One qubit and one mode with transverse coupling

With Pauli matrices X, Y, Z and an untruncated oscillator a, in units of a's quantum,
H = 1.5Z + a†a + 0.5X(a + a†).
Bound the ground energy E from below, by sums of squares and by constraints on the ground state's moments.

Bounds are rounded outwards (lower ones down, upper ones up). Gaps and percentages come from the printed numbers, unless stated otherwise.

H is real and commutes with Z(−1)^(a†a). A Ritz state with up to 6 quanta gives E ≤ −1.56566037, which is S ≈ 0.0657 below the uncoupled level at −1.500. Dropping the square A†A with A = 0.5X + a leaves −0.25 + 1.5Z, so E ≥ −1.7500, a gap of 2.8 S.

Any other squares A†A may be dropped too, if what remains acts on the qubit alone. Letting A combine a, a† and qubit operators of the same symmetry gives −1.5675, closing 99% of that gap. Further terms in A, the best pair first:
Za and Za†: −1.565738, 99.96% closed.

Pruned and rounded, such a certificate is H = R + Σ Qᵢⱼvᵢ†vⱼ, with Q positive semidefinite and given by its lower triangle:
v = (X, iY, a, a†),
Q = [0.8; −0.75, 0.73; 0.32, −0.18, 0.95; 0.18, −0.18, 0, 0.05].
Expanding reproduces H's terms with oscillators, here up to adjoints:
Xa: 0.32 + 0.18 = 0.5
a†a: 0.95 + 0.05 = 1
iYa: 0.18 − 0.18 = 0
What remains is R = −1.58, so E ≥ −1.58. This short version closes 92% of the first gap.

Allowing every A that is linear in the oscillator is the same as minimizing ⟨H⟩ over moments of degree 2 with all ⟨A†A⟩ ≥ 0, and gives −1.565738. An eigenstate also has ⟨[H, O]⟩ = 0, which that optimum violates. For example, with shares from unrounded bounds:
[H, Xa] = −0.5 − Xa + 3iYa has the mean 8.7e-4. Imposed alone, it closes under 1% of what is left.
[H, iYa] = −0.5Z + 3Xa − iYa − Za² − Za†a has the mean 8.6e-4. Imposed alone, it closes under 1% of what is left.
A ground state has ⟨O†[H, O]⟩ ≥ 0 as well, since O cannot lower its energy. One case limits the fourth moment:
O = a²: ⟨Xa†²a + 2a†²a²⟩ ≤ 0.

In the table O runs over the products whose commutator fits the degree, and ⟨Oᵢ†[H, Oⱼ]⟩ is a positive matrix.
constraints | moments | lower bound | gap/S | time
degree 2: squares | 7 | −1.565738 | 0.0012 | 10 ms
and [H, O] | 7 | −1.565698 | 5.7e-4 | 10 ms
and O†[H, O] | 7 | −1.565698 | 5.7e-4 | 20 ms
degree 4: squares alone | 17 | −1.565738 | 0.0012 | 20 ms
and O†[H, O] for O = a² | 17 | −1.56566048 | 1.7e-6 | 20 ms
and [H, O] | 17 | −1.56566044 | 1.1e-6 | 20 ms
and O†[H, O] | 17 | −1.56566039* | 3.0e-7 | 30 ms
*Proved, but the solver was too inaccurate to tell whether these constraints give more.
Squares of degree 4 alone gain nothing, as their quartic terms cannot cancel. The solver's residuals are bounded with the ground state's ‖aᵏψ‖ ≤ 0.5ᵏ, which follows from taking those powers for O. Maximizing ⟨H⟩ under the last row's constraints gives E ≤ −1.5656603 with no trial state.

With ⟨H⟩ held below the Ritz bound, the sixth row encloses these moments of the equal mixture of ground states:
moment | first row's optimum (uncertified) | proved
⟨Z⟩ | −0.966 | [−0.9661, −0.9660]
⟨Xa⟩ | −0.139 | [−0.1382, −0.1381]
⟨a²⟩ | 0.069 | [0.0690, 0.0691]
⟨a†a⟩ | 0.022 | [0.0215, 0.0216]